Hydrogen in a hard sphere with an electric field and a magnetic field

In atomic units and without spin, H = ½(p + A)² − 1/r + 0.05z, with A = 0.1(−y, x, 0), in the continuum ball r < 6, with ψ = 0 at its wall. Enclose E, the lowest level with L_z = −1. Levels are counted within that sector.

Bounds are rounded outwards (lower ones and floors down, upper ones up). Gaps come from the printed numbers.

Split off U = 0.05z + 0.005(x² + y²), which is at least −0.3 in the ball. The rest, including 0.1L_z, separates, and local energies bound its first levels:
level | orbital | at least | with U = −0.3
1 | 2p | −0.1556 | −0.4556
2 | 3d | 0.0803 | −0.2197
3 | 4f | 0.3215 | 0.0215
4 | 3p | 0.3215 | 0.0215
5 | 5g | 0.5875 | 0.2875

Try f = r(6 − r)Y(1, −1), where Y(ℓ, m) are normalized spherical harmonics with Condon–Shortley signs.
  zY(1, −1) = r[(√5/5)Y(2, −1)], and ⟨r⟩ = 15/4.
  (x² + y²)Y(1, −1) = r²[(4/5)Y(1, −1) − (2√14/35)Y(3, −1)], and ⟨r²⟩ = 15.
With ⟨½p²⟩ = 7/24 and ⟨1/r⟩ = 7/24, E ≤ 7/24 − 7/24 − 0.1 + 0.06 ≤ −0.0400, and the variance is 0.06182. Temple's bound E ≥ ⟨H⟩ − variance/(ρ − ⟨H⟩) needs a floor ρ under level 2 but above ⟨H⟩, and −0.2197 is too low.

To raise it, replace U by sU − 0.3(1 − s), so that every level rises with s. A floor ρ for one level then stays valid at larger s. There, each negative root of (H − ρ)v = μ(H − ρ)²v in a basis gives a floor ρ + 1/μ for one of the levels below (Lehmann). With 105 polynomials, and each s chosen beforehand from their Ritz values:
s | floor used | new floors, from level 1 | seconds, given the matrices
0.7 | 0.2875 for level 5 | −0.2279, 0.0086, 0.2570, 0.2669 | 0.004
1 | 0.2570 for level 3 | −0.1375, 0.1004 | 0.004
With ρ = 0.1004 as the floor for level 2, the single function f gives about −0.04000 − 0.06182/0.1404, so E ≥ −0.49. Four orthogonal functions, each normalized, do better:
function | row of H | row of H² | coefficient
r(6 − r)Y(1, −1) | −0.0400, 0.2000, 0.0866, 0 | 0.06342, 0.17321, 0.02062, 0.03984 | 15
r(6 − r)(r − 15/4)Y(1, −1) | 0.2000, 0.4903, 0.0402, 0.0741 | 0.17321, 0.78638, 0.06606, 0.14328 | −3
r²(6 − r)Y(2, −1) | 0.0866, 0.0402, 0.2024, 0.2602 | 0.02062, 0.06606, 0.19212, 0.60958 | −4
r²(6 − r)(r − 21/5)Y(2, −1) | 0, 0.0741, 0.2602, 0.9795 | 0.03984, 0.14328, 0.60958, 2.41718 | 1
That mixture has ⟨H⟩ ≈ −30.3228/251 ≈ −0.1208, ⟨H²⟩ ≈ 5.81904/251 ≈ 0.02318 and variance 0.00859, so −0.160 ≤ E ≤ −0.120.

Lehmann's lower bound is Temple's for the best mixture. Here it and Ritz's upper bound use polynomials in r, x, y and z that vanish at the wall, and Δ ≈ 0.238 is the distance to level 2.
degree | functions | Lehmann from 0.1004 | Ritz | gap/Δ | seconds, given the matrices
2 | 1 | −0.49 | −0.03 | 1.9 | 0.003
3 | 3 | −0.168 | −0.122 | 0.19 | 0.003
4 | 6 | −0.1401 | −0.1360 | 0.017 | 0.003
5 | 10 | −0.13746 | −0.13732 | 5.9e-4 | 0.003
6 | 15 | −0.137416 | −0.137402 | 5.9e-5 | 0.003
8 | 28 | −0.13740827 | −0.13740804 | 9.7e-7 | 0.004
The first floor, −0.2197, is below E itself.

The best function has ⟨z⟩ ≈ −0.891 (f has 0) and ⟨x² + y²⟩ ≈ 7.77 (f has 12.0), and its largest weights are 0.90726 on Y(1, −1), 0.08595 on Y(2, −1), 0.00646 on Y(3, −1), 3.1e-4 on Y(4, −1) and 1.2e-5 on Y(5, −1) (uncertified).

Scaling the applied fields:
factor | steps in s | level 2's floor before | after | lower | upper
0.1 | 1 | 0.1403 | 0.1705 | −0.065358 | −0.065357
0.3 | 1 | 0.0603 | 0.1522 | −0.083786 | −0.083785
0.7 | 1 | −0.0997 | 0.1205 | −0.116260 | −0.116259
1 | 2 | −0.2197 | 0.1004 | −0.137409 | −0.137408
1.3 | 2 | −0.3397 | 0.0829 | −0.156607 | −0.156606